Three-index inequalities that P, Q and G leave violated

Example 1: the radical CH₄BO (SMILES BO[CH2]), in 6-31G

The radical CH₄BO (SMILES BO[CH2]). Its nuclei are fixed at these points, in Å:
B −0.179 −1.246 0
O 0.424 −0.041 0
C −0.157 1.14 0
H4 0.544 −2.166 0
H5 −1.354 −1.348 0
H6 −1.231 1.234 0
H7 0.486 2.001 0
We keep 17 electrons in 32 localized ROHF/6-31G orbitals of the doublet, and freeze 6 core electrons. Filled in Hartree–Fock: 1 = σ(B–O), 2 = σ(B–H4), 3 = σ(B–H5), 4 = sp(O), 5 = pz(O), 6 = σ(O–C), 7 = σ(C–H6), 8 = σ(C–H7). Half filled: 9 = pz(C). Empty: 10 = pz(B), 11 = σ*(B–O), 12 = σ*(B–H4), 13 = σ*(B–H5), 14 = σ*(O–C), 15 = σ*(C–H6), 16 = σ*(C–H7). Outer (empty, and beyond the valence shells): 17–20 = s, px, py, pz on B; 21–24 = s, px, py, pz on O; 25–28 = s, px, py, pz on C; 29 = s on H4; 30 = s on H5; 31 = s on H6; 32 = s on H7.

H is the Hamiltonian in these orbitals, defined by its integrals rounded to doubles, and E₀ is its lowest doublet energy, in this finite basis and not the continuum. Energies are in millihartree, measured from the Hartree–Fock energy, rounded to −139.64600 hartree. Hartree–Fock means the solution that our iterations reach, which need not be the lowest. Bounds are proved, rounding errors included, and other numbers are only computed. The bounds are rounded outwards, and the windows between them come from the printed numbers. A solve can stop short of its optimum, usually by under 0.1 millihartree, so two solves of the same program can differ slightly.

A lower bound L comes from a semidefinite program that writes H − L as a sum of squares, plus terms that vanish at this electron number and spin. The P, Q and G conditions supply the squares O†O in which O is a sum of terms a_p a_q (P), of terms a†_p a†_q (Q), or of terms a†_p a_q and a constant (G). The T2′ condition supplies (C + u)†(C + u) + (C + v)(C + v)†, whose three-body parts cancel. Here C is a sum of cubic terms a†_p a_q a_r, and u and v are sums of single annihilators. The T1 condition supplies C†C + CC† with C a sum of terms a_p a_q a_r. We take the state with S_z = S, and call cubic terms doublet or quartet as they change S_z by ½ or 3/2. The quartet part of T2′ has no u or v, so it is plain T2. The dual program minimizes the energy over one- and two-electron density matrices that give the vanishing terms a zero mean and no allowed square a negative one. No real state need have these relaxed density matrices. A square's mean is a quadratic form in its coefficients, so each condition says that this form's matrix has no negative eigenvalue. To write it, we normal-order the terms with respect to Hartree–Fock, and count distinct products of spin-orbital operators as orthonormal.

An upper bound comes from a trial state, for which we try two or more choices of orbitals and starting point, suggested by a rough solve with the whole T2′ doublet, and keep the most promising. Apart from the bound, we compute the state's second-order perturbation correction, from a random sample of its terms if there are too many to sum.

A selected-CI trial state of about 2 million determinants in localized orbitals gives E₀ ≤ −276.6, and second-order perturbation theory would lower its energy by 3.3. P, Q and G give E₀ ≥ −363.8, so the window between the bounds is 87.2 wide.

We show by hand that no state has the relaxed density matrices of P, Q and G. Any C that is cubic in creators and annihilators has {C†, C} = C†C + CC† ≥ 0, and this anticommutator is at most a two-electron operator. To find short C that violate it, we take the terms that weigh most in the lowest eigenvectors of the T1 and T2 matrices, up to 900 for each spin and symmetry, and run a beam search over sums of up to four of them. Here are a few, picked for both violation and variety, with their coefficients rounded to integers. Spin orbitals are written as an orbital's number and a spin, n is a†a, and means are in thousandths. Everything is real, so ⟨{B†, A}⟩ = ⟨{A†, B}⟩.

Inequality 1 is of type T1, on 5 = pz(O), 9 = pz(C) and 10 = pz(B).
Let A = a9↓ a5↓ a9↑ and B = a10↓ a9↓ a10↑.
{A†, A} = 1 − n9↑ − n5↓ − n9↓ + n5↓ n9↑ + n9↑ n9↓ + n5↓ n9↓
{B†, B} = 1 − n10↑ − n9↓ − n10↓ + n9↓ n10↑ + n10↑ n10↓ + n9↓ n10↓
{A†, B} = −a†9↑ a†5↓ a10↓ a10↑
operator | trial state | relaxed
n9↑ | 976.17 | 933.34
n5↓ | 975.70 | 964.23
n9↓ | 12.78 | 30.03
n5↓ n9↑ | 955.61 | 913.33
n9↑ n9↓ | 6.57 | 9.36
n5↓ n9↓ | 5.31 | 6.12
a†9↑ a†5↓ a10↓ a10↑ | 31.79 | 54.59
n10↑ | 27.45 | 64.99
n10↓ | 13.00 | 24.16
n9↓ n10↑ | 2.13 | 18.26
n10↑ n10↓ | 6.31 | 18.22
n9↓ n10↓ | 0.13 | 11.74
At the relaxed density matrices:
⟨{A†, A}⟩ = 1000 − 933.34 − 964.23 − 30.03 + 913.33 + 9.36 + 6.12 = 1.21
⟨{B†, B}⟩ = 1000 − 64.99 − 30.03 − 24.16 + 18.26 + 18.22 + 11.74 = 929.04
⟨{A†, B}⟩ = −54.59
Take C = 15A + B. Then ⟨{C†, C}⟩ = 225·1.21 + 929.04 − 30·54.59 = −436.41.
That is negative, where the trial state gives 640.64. Imposing T1 on these triples of orbitals, with every choice of spins, raises the lower bound by less than 0.01.

Inequality 2 is of type T2, on 2 = σ(B–H4), 4 = sp(O), 5 = pz(O) and 9 = pz(C).
Let A = a†2↓ a9↑ a2↑, B = a†2↓ a5↑ a2↑ and D = a†4↓ a9↑ a2↑.
{A†, A} = n2↓ + n2↑ n9↑ − n2↑ n2↓ − n2↓ n9↑
{B†, B} = n2↓ + n2↑ n5↑ − n2↑ n2↓ − n2↓ n5↑
{D†, D} = n4↓ + n2↑ n9↑ − n2↑ n4↓ − n4↓ n9↑
{A†, B} = n2↑ a†9↑ a5↑ − n2↓ a†9↑ a5↑
{A†, D} = a†4↓ a2↓ − n2↑ a†4↓ a2↓ − n9↑ a†4↓ a2↓
{B†, D} = −a†5↑ a†4↓ a2↓ a9↑
operator | trial state | relaxed
n2↓ | 986.62 | 974.47
n2↑ n9↑ | 963.51 | 920.73
n2↑ n2↓ | 983.22 | 971.55
n2↓ n9↑ | 963.59 | 923.64
n2↑ a†9↑ a5↑ | 8.20 | 20.44
n2↓ a†9↑ a5↑ | 7.99 | 18.66
a†4↓ a2↓ | 1.11 | 6.81
n2↑ a†4↓ a2↓ | 0.45 | 6.37
n9↑ a†4↓ a2↓ | 1.00 | 4.09
n2↑ n5↑ | 967.02 | 956.92
n2↓ n5↑ | 967.00 | 954.05
a†5↑ a†4↓ a2↓ a9↑ | 0.00 | 0.14
n4↓ | 988.78 | 972.65
n2↑ n4↓ | 975.89 | 960.44
n4↓ n9↑ | 965.66 | 916.77
At the relaxed density matrices:
⟨{A†, A}⟩ = 974.47 + 920.73 − 971.55 − 923.64 = 0.01
⟨{B†, B}⟩ = 974.47 + 956.92 − 971.55 − 954.05 = 5.79
⟨{D†, D}⟩ = 972.65 + 920.73 − 960.44 − 916.77 = 16.17
⟨{A†, B}⟩ = 20.44 − 18.66 = 1.78
⟨{A†, D}⟩ = 6.81 − 6.37 − 4.09 = −3.65
⟨{B†, D}⟩ = −0.14
Take C = 4A − B + D. Then ⟨{C†, C}⟩ = 16·0.01 + 5.79 + 16.17 − 8·1.78 − 8·3.65 + 2·0.14 = −21.04.
That is negative, where the trial state gives 62.88. Imposing T2′ on these triples of orbitals, with every choice of spins and any u and v, raises the lower bound by less than 0.01.

Inequality 3 is of type T2, on 2 = σ(B–H4), 3 = σ(B–H5) and 10 = pz(B).
Let A = a†2↑ a10↑ a2↓, B = a†3↑ a10↑ a2↓ and D = a†3↑ a10↑ a3↓.
{A†, A} = n2↑ − n2↑ n10↑ − n2↑ n2↓ + n2↓ n10↑
{B†, B} = n3↑ − n3↑ n10↑ − n2↓ n3↑ + n2↓ n10↑
{D†, D} = n3↑ − n3↑ n10↑ − n3↑ n3↓ + n3↓ n10↑
{A†, B} = a†3↑ a2↑ − n10↑ a†3↑ a2↑ − n2↓ a†3↑ a2↑
{A†, D} = −a†3↑ a†2↓ a3↓ a2↑
{B†, D} = −n3↑ a†2↓ a3↓ + n10↑ a†2↓ a3↓
operator | trial state | relaxed
n2↑ | 986.83 | 979.68
n2↑ n10↑ | 25.70 | 54.31
n2↑ n2↓ | 983.22 | 971.55
n2↓ n10↑ | 25.84 | 47.39
a†3↑ a2↑ | 0.21 | 0.02
n10↑ a†3↑ a2↑ | −1.09 | −4.87
n2↓ a†3↑ a2↑ | 0.06 | 1.12
a†3↑ a†2↓ a3↓ a2↑ | 0.68 | −0.15
n3↑ | 986.81 | 979.47
n3↑ n10↑ | 25.68 | 53.74
n2↓ n3↑ | 974.66 | 964.62
n3↑ a†2↓ a3↓ | −0.12 | 4.57
n10↑ a†2↓ a3↓ | −0.99 | 1.53
n3↑ n3↓ | 983.12 | 970.94
n3↓ n10↑ | 25.79 | 47.66
At the relaxed density matrices:
⟨{A†, A}⟩ = 979.68 − 54.31 − 971.55 + 47.39 = 1.21
⟨{B†, B}⟩ = 979.47 − 53.74 − 964.62 + 47.39 = 8.50
⟨{D†, D}⟩ = 979.47 − 53.74 − 970.94 + 47.66 = 2.45
⟨{A†, B}⟩ = 0.02 + 4.87 − 1.12 = 3.77
⟨{A†, D}⟩ = 0.15
⟨{B†, D}⟩ = −4.57 + 1.53 = −3.04
Take C = 2A − B − D. Then ⟨{C†, C}⟩ = 4·1.21 + 8.50 + 2.45 − 4·3.77 − 4·0.15 − 2·3.04 = −5.97.
That is negative, where the trial state gives 27.13. Imposing T2′ on these triples of orbitals, with every choice of spins and any u and v, raises the lower bound by less than 0.01.

Inequality 4 is of type T1, on 5 = pz(O), 9 = pz(C), 10 = pz(B), 24 = outer pz(O) and 28 = outer pz(C).
Let A = a10↑ a9↑ a5↑, B = a24↑ a10↑ a5↑ and D = a28↑ a9↑ a5↑.
{A†, A} = 1 − n5↑ − n9↑ − n10↑ + n5↑ n9↑ + n5↑ n10↑ + n9↑ n10↑
{B†, B} = 1 − n5↑ − n10↑ − n24↑ + n5↑ n10↑ + n5↑ n24↑ + n10↑ n24↑
{D†, D} = 1 − n5↑ − n9↑ − n28↑ + n5↑ n9↑ + n5↑ n28↑ + n9↑ n28↑
{A†, B} = a†9↑ a24↑ − n5↑ a†9↑ a24↑ − n10↑ a†9↑ a24↑
{A†, D} = −a†10↑ a28↑ + n5↑ a†10↑ a28↑ + n9↑ a†10↑ a28↑
{B†, D} = a†10↑ a†24↑ a28↑ a9↑
operator | trial state | relaxed
n5↑ | 979.69 | 968.93
n9↑ | 976.17 | 933.34
n10↑ | 27.45 | 64.99
n5↑ n9↑ | 956.30 | 905.64
n5↑ n10↑ | 14.04 | 38.59
n9↑ n10↑ | 16.00 | 23.34
a†9↑ a24↑ | 11.76 | 17.89
n5↑ a†9↑ a24↑ | 11.29 | 17.15
n10↑ a†9↑ a24↑ | 0.48 | 1.47
a†10↑ a28↑ | −2.99 | −3.50
n5↑ a†10↑ a28↑ | −2.72 | −2.87
n9↑ a†10↑ a28↑ | −0.34 | 0.17
n24↑ | 5.51 | 7.01
n5↑ n24↑ | 1.24 | 1.06
n10↑ n24↑ | 0.07 | 1.28
a†10↑ a†24↑ a28↑ a9↑ | 0.01 | 0.03
n28↑ | 6.31 | 8.50
n5↑ n28↑ | 5.68 | 5.05
n9↑ n28↑ | 0.63 | 0.85
At the relaxed density matrices:
⟨{A†, A}⟩ = 1000 − 968.93 − 933.34 − 64.99 + 905.64 + 38.59 + 23.34 = 0.31
⟨{B†, B}⟩ = 1000 − 968.93 − 64.99 − 7.01 + 38.59 + 1.06 + 1.28 = 0.00
⟨{D†, D}⟩ = 1000 − 968.93 − 933.34 − 8.50 + 905.64 + 5.05 + 0.85 = 0.77
⟨{A†, B}⟩ = 17.89 − 17.15 − 1.47 = −0.73
⟨{A†, D}⟩ = 3.50 − 2.87 + 0.17 = 0.80
⟨{B†, D}⟩ = 0.03
Take C = A + B − D. Then ⟨{C†, C}⟩ = 0.31 + 0.00 + 0.77 − 2·0.73 − 2·0.80 − 2·0.03 = −2.04.
That is negative, where the trial state gives 6.27. Imposing T1 on these triples of orbitals, with every choice of spins, raises the lower bound by less than 0.01.

Inequality 5 is of type T2, on 7 = σ(C–H6), 8 = σ(C–H7), 9 = pz(C), 14 = σ*(O–C) and 15 = σ*(C–H6).
Let A = a†7↓ a15↑ a7↑, B = a†8↓ a15↑ a7↑, D = a†8↓ a14↑ a7↑ and F = a†9↓ a9↑ a7↑.
{A†, A} = n7↓ + n7↑ n15↑ − n7↑ n7↓ − n7↓ n15↑
{B†, B} = n8↓ + n7↑ n15↑ − n7↑ n8↓ − n8↓ n15↑
{D†, D} = n8↓ + n7↑ n14↑ − n7↑ n8↓ − n8↓ n14↑
{F†, F} = n9↓ + n7↑ n9↑ − n7↑ n9↓ − n9↑ n9↓
{A†, B} = a†8↓ a7↓ − n7↑ a†8↓ a7↓ − n15↑ a†8↓ a7↓
{A†, D} = −a†15↑ a†8↓ a7↓ a14↑
{A†, F} = −a†15↑ a†9↓ a7↓ a9↑
{B†, D} = n7↑ a†15↑ a14↑ − n8↓ a†15↑ a14↑
{B†, F} = −a†15↑ a†9↓ a8↓ a9↑
{D†, F} = −a†14↑ a†9↓ a8↓ a9↑
operator | trial state | relaxed
n7↓ | 984.36 | 978.38
n7↑ n15↑ | 3.50 | 3.06
n7↑ n7↓ | 980.18 | 975.27
n7↓ n15↑ | 3.93 | 3.75
a†8↓ a7↓ | −0.26 | 1.27
n7↑ a†8↓ a7↓ | −0.78 | 1.83
n15↑ a†8↓ a7↓ | 0.09 | −0.20
a†15↑ a†8↓ a7↓ a14↑ | 0.15 | −0.74
a†15↑ a†9↓ a7↓ a9↑ | −36.41 | −46.64
n8↓ | 984.30 | 978.93
n7↑ n8↓ | 972.59 | 968.09
n8↓ n15↑ | 11.49 | 11.87
n7↑ a†15↑ a14↑ | −1.69 | −1.66
n8↓ a†15↑ a14↑ | −2.36 | −3.44
a†15↑ a†9↓ a8↓ a9↑ | −10.53 | −21.14
n7↑ n14↑ | 13.82 | 14.86
n8↓ n14↑ | 13.74 | 13.93
a†14↑ a†9↓ a8↓ a9↑ | 14.01 | 23.85
n9↓ | 12.78 | 30.03
n7↑ n9↑ | 964.38 | 920.97
n7↑ n9↓ | 12.37 | 22.52
n9↑ n9↓ | 6.57 | 9.36
At the relaxed density matrices:
⟨{A†, A}⟩ = 978.38 + 3.06 − 975.27 − 3.75 = 2.42
⟨{B†, B}⟩ = 978.93 + 3.06 − 968.09 − 11.87 = 2.03
⟨{D†, D}⟩ = 978.93 + 14.86 − 968.09 − 13.93 = 11.77
⟨{F†, F}⟩ = 30.03 + 920.97 − 22.52 − 9.36 = 919.12
⟨{A†, B}⟩ = 1.27 − 1.83 + 0.20 = −0.36
⟨{A†, D}⟩ = 0.74
⟨{A†, F}⟩ = 46.64
⟨{B†, D}⟩ = −1.66 + 3.44 = 1.78
⟨{B†, F}⟩ = 21.14
⟨{D†, F}⟩ = −23.85
Take C = 15A + 10B − 4D − F. Then ⟨{C†, C}⟩ = 225·2.42 + 100·2.03 + 16·11.77 + 919.12 − 300·0.36 − 120·0.74 − 30·46.64 − 80·1.78 − 20·21.14 − 8·23.85 = −497.06.
That is negative, where the trial state gives 1041.03. Imposing T2′ on these triples of orbitals, with every choice of spins and any u and v, raises the lower bound by 0.02.

Now we try longer operators. For each condition below we find the lowest eigenvector of its whole matrix at the relaxed density matrices of P, Q and G. We rank its cubic terms by their squared coefficient times their diagonal element's height above that eigenvalue. We take the highest, with every choice of spins on the same orbitals, and impose the condition on those alone, with any u and v for T2′. The eigenvalues are those of that smaller matrix, in thousandths. A negative eigenvalue is a violation, and any above −0.05 is shown as 0.

T1 doublet:
cubic terms | lowest eigenvalue | fifth | E₀ ≥ | gain
38 | −5.2 | 0 | −363.7 | 0.1
108 | −7.0 | 0 | −363.7 | 0.1
330 | −9.5 | −1.1 | −363.5 | 0.3
1092 | −11.6 | −4.4 | −362.7 | 1.1
3434 | −13.0 | −7.2 | −359.6 | 4.2
8608 | −13.3 | −9.1 | −353.4 | 10.4
31744 (all) | −13.3 | −9.4 | −340.5 | 23.3

T2′ doublet:
cubic terms | lowest eigenvalue | fifth | E₀ ≥ | gain
40 | 0 | 0 | −363.8 | 0.0
120 | −6.0 | 0 | −363.5 | 0.3
422 | −17.2 | −4.0 | −360.8 | 3.0
1194 | −25.2 | −11.0 | −354.4 | 9.4
3792 | −31.9 | −19.5 | −341.2 | 22.6
10486 | −35.6 | −25.1 | −323.3 | 40.5
97280 (all) | −37.6 | −34.5 | −282.3 | 81.5

Example 2: the radical CH₃O₃ (SMILES O[C](O)O) with its O1–C–O4–H7 dihedral at 30°, in the valence orbitals of 6-31G

The definitions and methods carry over from above, with every symbol now referring to this example.

The radical CH₃O₃ (SMILES O[C](O)O, with its heavy atoms numbered from the left), turned about its C–O4 bond so that the dihedral O1–C–O4–H7 is 30° (from 16°). Its nuclei are fixed at these points, in Å:
O1 −0.271 −0.275 −1.283
C −0.312 0.046 0.055
O3 0.325 1.227 0.364
O4 0.017 −0.998 0.889
H5 −0.021 0.512 −1.779
H6 0.686 1.156 1.255
H7 0.638 −1.573 0.429
We keep 25 electrons in 19 localized ROHF/6-31G valence orbitals of the doublet, freeze 8 core electrons and leave out everything beyond the span of the intrinsic atomic orbitals (built on a minimal ANO-RCC basis). Filled in Hartree–Fock: 1 = sp(O1), 2 = p(O1), 3 = σ(O1–C), 4 = σ(O1–H5), 5 = σ(C–O3), 6 = σ(C–O4), 7 = sp(O3), 8 = p(O3), 9 = σ(O3–H6), 10 = sp(O4), 11 = p(O4), 12 = σ(O4–H7). Half filled: 13 = sp(C). Empty: 14 = σ*(O1–C), 15 = σ*(O1–H5), 16 = σ*(C–O3), 17 = σ*(C–O4), 18 = σ*(O3–H6), 19 = σ*(O4–H7).

Energies are in millihartree, measured from the Hartree–Fock energy, rounded to −264.02250 hartree.

A selected-CI trial state of about 1 million determinants in localized orbitals gives E₀ ≤ −172.9, and second-order perturbation theory would lower its energy by 0.19. P, Q and G give E₀ ≥ −216.6, so the window between the bounds is 43.7 wide.

Inequality 1 is of type T2, on 12 = σ(O4–H7), 17 = σ*(C–O4) and 19 = σ*(O4–H7).
Let A = a†17↑ a19↓ a12↓ and B = a†19↑ a17↓ a12↓.
{A†, A} = n17↑ − n12↓ n17↑ − n17↑ n19↓ + n12↓ n19↓
{B†, B} = n19↑ − n12↓ n19↑ − n17↓ n19↑ + n12↓ n17↓
{A†, B} = −a†19↑ a†19↓ a17↓ a17↑
operator | trial state | relaxed
n17↑ | 15.83 | 21.16
n12↓ n17↑ | 14.60 | 16.24
n17↑ n19↓ | 1.34 | 8.14
n12↓ n19↓ | 1.93 | 3.08
a†19↑ a†19↓ a17↓ a17↑ | 1.79 | 2.86
n19↑ | 13.08 | 19.66
n12↓ n19↑ | 4.62 | 8.68
n17↓ n19↑ | 1.28 | 8.62
n12↓ n17↓ | 13.05 | 13.84
At the relaxed density matrices:
⟨{A†, A}⟩ = 21.16 − 16.24 − 8.14 + 3.08 = −0.14
⟨{B†, B}⟩ = 19.66 − 8.68 − 8.62 + 13.84 = 16.20
⟨{A†, B}⟩ = −2.86
Take C = 5A + B. Then ⟨{C†, C}⟩ = −25·0.14 + 16.20 − 10·2.86 = −15.90.
That is negative, where the trial state gives 47.83. Imposing T2′ on these triples of orbitals, with every choice of spins and any u and v, raises the lower bound by less than 0.01.

Inequality 2 is of type T1, on 5 = σ(C–O3), 6 = σ(C–O4), 16 = σ*(C–O3) and 17 = σ*(C–O4).
Let A = a17↑ a16↑ a5↑ and B = a17↑ a16↑ a6↑.
{A†, A} = 1 − n5↑ − n16↑ − n17↑ + n5↑ n16↑ + n5↑ n17↑ + n16↑ n17↑
{B†, B} = 1 − n6↑ − n16↑ − n17↑ + n6↑ n16↑ + n6↑ n17↑ + n16↑ n17↑
{A†, B} = −a†5↑ a6↑ + n16↑ a†5↑ a6↑ + n17↑ a†5↑ a6↑
operator | trial state | relaxed
n5↑ | 988.94 | 985.94
n16↑ | 16.32 | 20.94
n17↑ | 15.83 | 21.16
n5↑ n16↑ | 6.40 | 7.26
n5↑ n17↑ | 15.13 | 16.10
n16↑ n17↑ | 0.85 | 5.84
a†5↑ a6↑ | 1.65 | 1.77
n16↑ a†5↑ a6↑ | 0.89 | 1.70
n17↑ a†5↑ a6↑ | 0.91 | 1.74
n6↑ | 988.76 | 985.61
n6↑ n16↑ | 15.57 | 16.14
n6↑ n17↑ | 5.85 | 7.18
At the relaxed density matrices:
⟨{A†, A}⟩ = 1000 − 985.94 − 20.94 − 21.16 + 7.26 + 16.10 + 5.84 = 1.16
⟨{B†, B}⟩ = 1000 − 985.61 − 20.94 − 21.16 + 16.14 + 7.18 + 5.84 = 1.45
⟨{A†, B}⟩ = −1.77 + 1.70 + 1.74 = 1.67
Take C = A − B. Then ⟨{C†, C}⟩ = 1.16 + 1.45 − 2·1.67 = −0.73.
That is negative, where the trial state gives 2.35. Imposing T1 on these triples of orbitals, with every choice of spins, raises the lower bound by less than 0.01.

Inequality 3 is of type T1, on 3 = σ(O1–C), 13 = sp(C), 14 = σ*(O1–C) and 16 = σ*(C–O3).
Let A = a16↓ a13↓ a13↑, B = a14↓ a13↓ a13↑ and D = a16↓ a13↓ a3↑.
{A†, A} = 1 − n13↑ − n13↓ − n16↓ + n13↑ n13↓ + n13↑ n16↓ + n13↓ n16↓
{B†, B} = 1 − n13↑ − n13↓ − n14↓ + n13↑ n13↓ + n13↑ n14↓ + n13↓ n14↓
{D†, D} = 1 − n3↑ − n13↓ − n16↓ + n3↑ n13↓ + n3↑ n16↓ + n13↓ n16↓
{A†, B} = −a†16↓ a14↓ + n13↑ a†16↓ a14↓ + n13↓ a†16↓ a14↓
{A†, D} = −a†13↑ a3↑ + n13↓ a†13↑ a3↑ + n16↓ a†13↑ a3↑
{B†, D} = a†13↑ a†14↓ a16↓ a3↑
operator | trial state | relaxed
n13↑ | 993.49 | 982.07
n13↓ | 16.24 | 36.82
n16↓ | 14.06 | 17.04
n13↑ n13↓ | 14.21 | 23.66
n13↑ n16↓ | 13.22 | 8.90
n13↓ n16↓ | 1.47 | 5.25
a†16↓ a14↓ | −1.56 | −0.86
n13↑ a†16↓ a14↓ | −1.34 | −0.85
n13↓ a†16↓ a14↓ | −0.24 | −1.89
a†13↑ a3↑ | 1.81 | 1.42
n13↓ a†13↑ a3↑ | 0.07 | 0.12
n16↓ a†13↑ a3↑ | −0.03 | −0.49
n14↓ | 13.92 | 17.27
n13↑ n14↓ | 13.14 | 8.94
n13↓ n14↓ | 1.39 | 5.37
a†13↑ a†14↓ a16↓ a3↑ | −0.65 | −1.55
n3↑ | 988.48 | 985.49
n3↑ n13↓ | 14.28 | 30.92
n3↑ n16↓ | 13.35 | 11.90
At the relaxed density matrices:
⟨{A†, A}⟩ = 1000 − 982.07 − 36.82 − 17.04 + 23.66 + 8.90 + 5.25 = 1.88
⟨{B†, B}⟩ = 1000 − 982.07 − 36.82 − 17.27 + 23.66 + 8.94 + 5.37 = 1.81
⟨{D†, D}⟩ = 1000 − 985.49 − 36.82 − 17.04 + 30.92 + 11.90 + 5.25 = 8.72
⟨{A†, B}⟩ = 0.86 − 0.85 − 1.89 = −1.88
⟨{A†, D}⟩ = −1.42 + 0.12 − 0.49 = −1.79
⟨{B†, D}⟩ = −1.55
Take C = 2A + 2B + D. Then ⟨{C†, C}⟩ = 4·1.88 + 4·1.81 + 8.72 − 8·1.88 − 4·1.79 − 4·1.55 = −4.92.
That is negative, where the trial state gives 41.28. Imposing T1 on these triples of orbitals, with every choice of spins, raises the lower bound by less than 0.01.

Inequality 4 is of type T2, on 7 = sp(O3), 9 = σ(O3–H6), 16 = σ*(C–O3) and 18 = σ*(O3–H6).
Let A = a†16↑ a18↓ a9↓, B = a†16↑ a18↓ a7↓ and D = a†18↑ a16↓ a9↓.
{A†, A} = n16↑ − n9↓ n16↑ − n16↑ n18↓ + n9↓ n18↓
{B†, B} = n16↑ − n7↓ n16↑ − n16↑ n18↓ + n7↓ n18↓
{D†, D} = n18↑ − n9↓ n18↑ − n16↓ n18↑ + n9↓ n16↓
{A†, B} = −n16↑ a†9↓ a7↓ + n18↓ a†9↓ a7↓
{A†, D} = −a†18↑ a†18↓ a16↓ a16↑
{B†, D} = 0
operator | trial state | relaxed
n16↑ | 16.32 | 20.94
n9↓ n16↑ | 15.17 | 16.07
n16↑ n18↓ | 1.29 | 8.17
n9↓ n18↓ | 1.98 | 3.21
n16↑ a†9↓ a7↓ | 0.07 | 0.96
n18↓ a†9↓ a7↓ | 1.99 | 2.76
a†18↑ a†18↓ a16↓ a16↑ | 1.81 | 2.74
n7↓ n16↑ | 15.31 | 18.06
n7↓ n18↓ | 10.61 | 12.14
n18↑ | 12.06 | 19.35
n9↓ n18↑ | 3.90 | 8.74
n16↓ n18↑ | 1.17 | 8.52
n9↓ n16↓ | 13.27 | 13.73
At the relaxed density matrices:
⟨{A†, A}⟩ = 20.94 − 16.07 − 8.17 + 3.21 = −0.09
⟨{B†, B}⟩ = 20.94 − 18.06 − 8.17 + 12.14 = 6.85
⟨{D†, D}⟩ = 19.35 − 8.74 − 8.52 + 13.73 = 15.82
⟨{A†, B}⟩ = −0.96 + 2.76 = 1.80
⟨{A†, D}⟩ = −2.74
Take C = 4A − B + D. Then ⟨{C†, C}⟩ = −16·0.09 + 6.85 + 15.82 − 8·1.80 − 8·2.74 = −15.09.
That is negative, where the trial state gives 30.19. Imposing T2′ on these triples of orbitals, with every choice of spins and any u and v, raises the lower bound by 0.04.

Inequality 5 is of type T2, on 1 = sp(O1), 4 = σ(O1–H5), 14 = σ*(O1–C) and 15 = σ*(O1–H5).
Let A = a†14↑ a15↓ a4↓, B = a†14↑ a15↓ a1↓ and D = a†15↑ a14↓ a4↓.
{A†, A} = n14↑ − n4↓ n14↑ − n14↑ n15↓ + n4↓ n15↓
{B†, B} = n14↑ − n1↓ n14↑ − n14↑ n15↓ + n1↓ n15↓
{D†, D} = n15↑ − n4↓ n15↑ − n14↓ n15↑ + n4↓ n14↓
{A†, B} = −n14↑ a†4↓ a1↓ + n15↓ a†4↓ a1↓
{A†, D} = −a†15↑ a†15↓ a14↓ a14↑
{B†, D} = 0
operator | trial state | relaxed
n14↑ | 15.98 | 21.46
n4↓ n14↑ | 14.84 | 16.27
n14↑ n15↓ | 1.26 | 8.37
n4↓ n15↓ | 1.92 | 3.14
n14↑ a†4↓ a1↓ | 0.06 | 1.08
n15↓ a†4↓ a1↓ | 2.03 | 2.81
a†15↑ a†15↓ a14↓ a14↑ | 1.82 | 2.81
n1↓ n14↑ | 14.92 | 18.46
n1↓ n15↓ | 10.60 | 12.14
n15↑ | 12.01 | 19.29
n4↓ n15↑ | 3.81 | 8.61
n14↓ n15↑ | 1.16 | 8.97
n4↓ n14↓ | 13.12 | 13.82
At the relaxed density matrices:
⟨{A†, A}⟩ = 21.46 − 16.27 − 8.37 + 3.14 = −0.04
⟨{B†, B}⟩ = 21.46 − 18.46 − 8.37 + 12.14 = 6.77
⟨{D†, D}⟩ = 19.29 − 8.61 − 8.97 + 13.82 = 15.53
⟨{A†, B}⟩ = −1.08 + 2.81 = 1.73
⟨{A†, D}⟩ = −2.81
Take C = 4A − B + D. Then ⟨{C†, C}⟩ = −16·0.04 + 6.77 + 15.53 − 8·1.73 − 8·2.81 = −14.66.
That is negative, where the trial state gives 29.04. Imposing T2′ on these triples of orbitals, with every choice of spins and any u and v, raises the lower bound by 0.04.

Now we try longer operators.

T1 quartet:
cubic terms | lowest eigenvalue | fifth | E₀ ≥ | gain
20 | −1.1 | 0 | −216.6 | 0.0
60 | −3.4 | 0 | −216.5 | 0.1
200 | −4.9 | −1.3 | −216.4 | 0.2
600 | −5.6 | −2.6 | −216.0 | 0.6
1938 (all) | −5.8 | −4.1 | −214.7 | 1.9

T2 quartet:
cubic terms | lowest eigenvalue | fifth | E₀ ≥ | gain
20 | −0.5 | 0 | −216.6 | 0.0
60 | −4.4 | 0 | −216.4 | 0.2
200 | −6.6 | −1.0 | −216.2 | 0.4
600 | −8.5 | −3.3 | −215.6 | 1.0
2000 | −9.6 | −5.6 | −212.4 | 4.2
6498 (all) | −9.9 | −8.8 | −200.5 | 16.1

T2′ doublet:
cubic terms | lowest eigenvalue | fifth | E₀ ≥ | gain
44 | 0 | 0 | −216.6 | 0.0
128 | −4.4 | 0 | −216.4 | 0.2
436 | −12.7 | −1.7 | −215.0 | 1.6
1232 | −19.9 | −11.0 | −209.3 | 7.3
3860 | −25.6 | −19.1 | −195.4 | 21.2
10384 | −28.4 | −24.2 | −181.7 | 34.9
20216 (all) | −29.0 | −27.1 | −174.6 | 42.0